Band bottom of a rectangular array of dots and antidots with plane group pg

A particle in the infinite continuum has H = −∇²/(4π²) + V. The cell is spanned by perpendicular vectors of lengths 1 and 1.5. With centres in fractional coordinates, V = −2.5 in squares of side 0.22 (parallel to the axes) centred at (0.3, 0.8) and (0.7, 0.3); V = 2.5 in squares of side 0.32 (parallel to the axes) centred at (0.1, 0.1) and (0.9, 0.6); and V = 0 elsewhere. Bound its least energy E₀.

Bounds are rounded outwards (lower ones down, upper ones up), and each term in a sum's upper bound is rounded up. Percentage widths come from the printed numbers.

The squares fill f = 2×0.22²/1.5 ≈ 0.064533 and 2×0.32²/1.5 ≈ 0.136533 of the cell. So ⟨V⟩ ≈ 0.1800, its variance is σ² ≈ 1.2243, and −2.5 ≤ E₀ ≤ 0.180. Wave vectors are listed in the reciprocal basis, so exp(2πi G·r) is periodic for integers G = (h, j), and |G|² = h² + (4/9)j². The ground state is periodic, and every wave but the constant has kinetic energy t = |G|² ≥ 4/9. Temple's bound fails, since 4/9 − 2.5 doesn't exceed ⟨V⟩. Capping all those t at 4/9 lowers H to 4/9 + V minus 4/9 times the projector on the constant. So E is a lower bound if 4/9 + V − E is positive, with harmonic mean at least 4/9. At E = −2.09 that mean is 1/(0.064533/(4/9 − 0.41) + 0.136533/(4/9 + 4.59) + 0.798934/(4/9 + 2.09)) ≈ 0.4513.

The Fourier coefficients are V(G) = Σ V f F S, where F is the product of sin x/x at x = π × side × each Cartesian component of G, and S is the mean of exp(−2πi G·r) over the centres. Let w sum |V(G)|² over a set of equivalent G, so that by Parseval the w total σ². Among the first shells, it vanishes for (0, 1) and (0, 3). Off the constant, H ≥ t − 2.5, so by the Schur complement any E below −37/18 with Σ w/(t − 2.5 − E) ≤ ⟨V⟩ − E is a lower bound. Try E = −2.056, with F and w calculated from unrounded values:

G | count | t | F | S | w | w/(t − 0.444) ≤
(1, 0) | 2 | 1 | 0.922, 0.840 | −0.309, 0.809 | 0.1545 | 0.2779
(1, 1) | 4 | 13/9 | 0.890, 0.778 | 0.905 − 0.294i, −0.345 − 0.476i | 0.22486 | 0.2248
(0, 2) | 2 | 16/9 | 0.864, 0.726 | −0.809 + 0.588i, 0.309 − 0.951i | 0.2737 | 0.2053
(1, 2) | 4 | 25/9 | 0.797, 0.610 | 0.25 − 0.182i, 0.25 − 0.769i | 0.07649 | 0.0328
(2, 0) | 2 | 4 | 0.711, 0.450 | −0.809, 0.309 | 0.0393 | 0.0111
(2, 1) | 4 | 40/9 | 0.686, 0.417 | −0.559 + 0.182i, −0.559 − 0.769i | 0.06848 | 0.0172

The remaining 0.387, or 32% of σ², has t ≥ 5 and adds at most 0.0850. The total, 0.8541, is under ⟨V⟩ − E ≥ 2.2359, so E₀ ≥ −2.056, which beats −2.09.

Now keep all waves below t = Λ, and write [g] for a function's matrix in them. Schur's bound subtracts ([V²] − [V]²)/(Λ − 2.5 − E) from [V]. Capping the kinetic energy at Λ replaces [V] by [1/(Λ + V − E)]⁻¹ − Λ + E, since a positive g is at least [1/g]⁻¹. Either way, E is a lower bound if t plus that matrix has no eigenvalue below E.

waves | Λ | Ritz (upper) | Schur | capped | width/(⟨V⟩ − E₀) | time
1 | 4/9 | 0.18 | −2.52 | −2.09 | 461% | 5 ms
9 | 16/9 | −0.07 | −1.55 | −1.09 | 207% | 7 ms
27 | 52/9 | −0.24 | −0.48 | −0.41 | 34% | 9 ms
65 | 136/9 | −0.303 | −0.336 | −0.331 | 5.7% | 17 ms
199 | 388/9 | −0.3110 | −0.3172 | −0.3169 | 1.2% | 0.1 s
599 | 128 | −0.3129 | −0.3141 | −0.3141 | 0.24% | 2.2 s

So −0.3141 ≤ E₀ ≤ −0.3129. The table's percentages take ⟨V⟩ − E₀ as 0.4929. From 65 waves on, the width falls about as Λ^−1.5. The Ritz state has kinetic energy 0.52, and 35% and 1.4% of its weight in the two sets of squares, which fill 6.5% and 14%.

Second-order perturbation theory has Σw/t ≈ 0.1545 + 0.1557 + 0.1540 + 0.0275 + 0.0098 + 0.0154, plus at most 0.0774. Its energy, in [−0.415, −0.336], is provably too low.

At other strengths:

V scaled by | ⟨V⟩ | capped, one wave | E₀ from 199 waves
−1 | −0.180 | −2.127 | [−0.8852, −0.8804]
0.25 | 0.045 | −0.246 | [0.0133, 0.0136]
1 | 0.180 | −2.090 | [−0.3169, −0.3110]
4 | 0.720 | −9.586 | [−5.43, −5.31]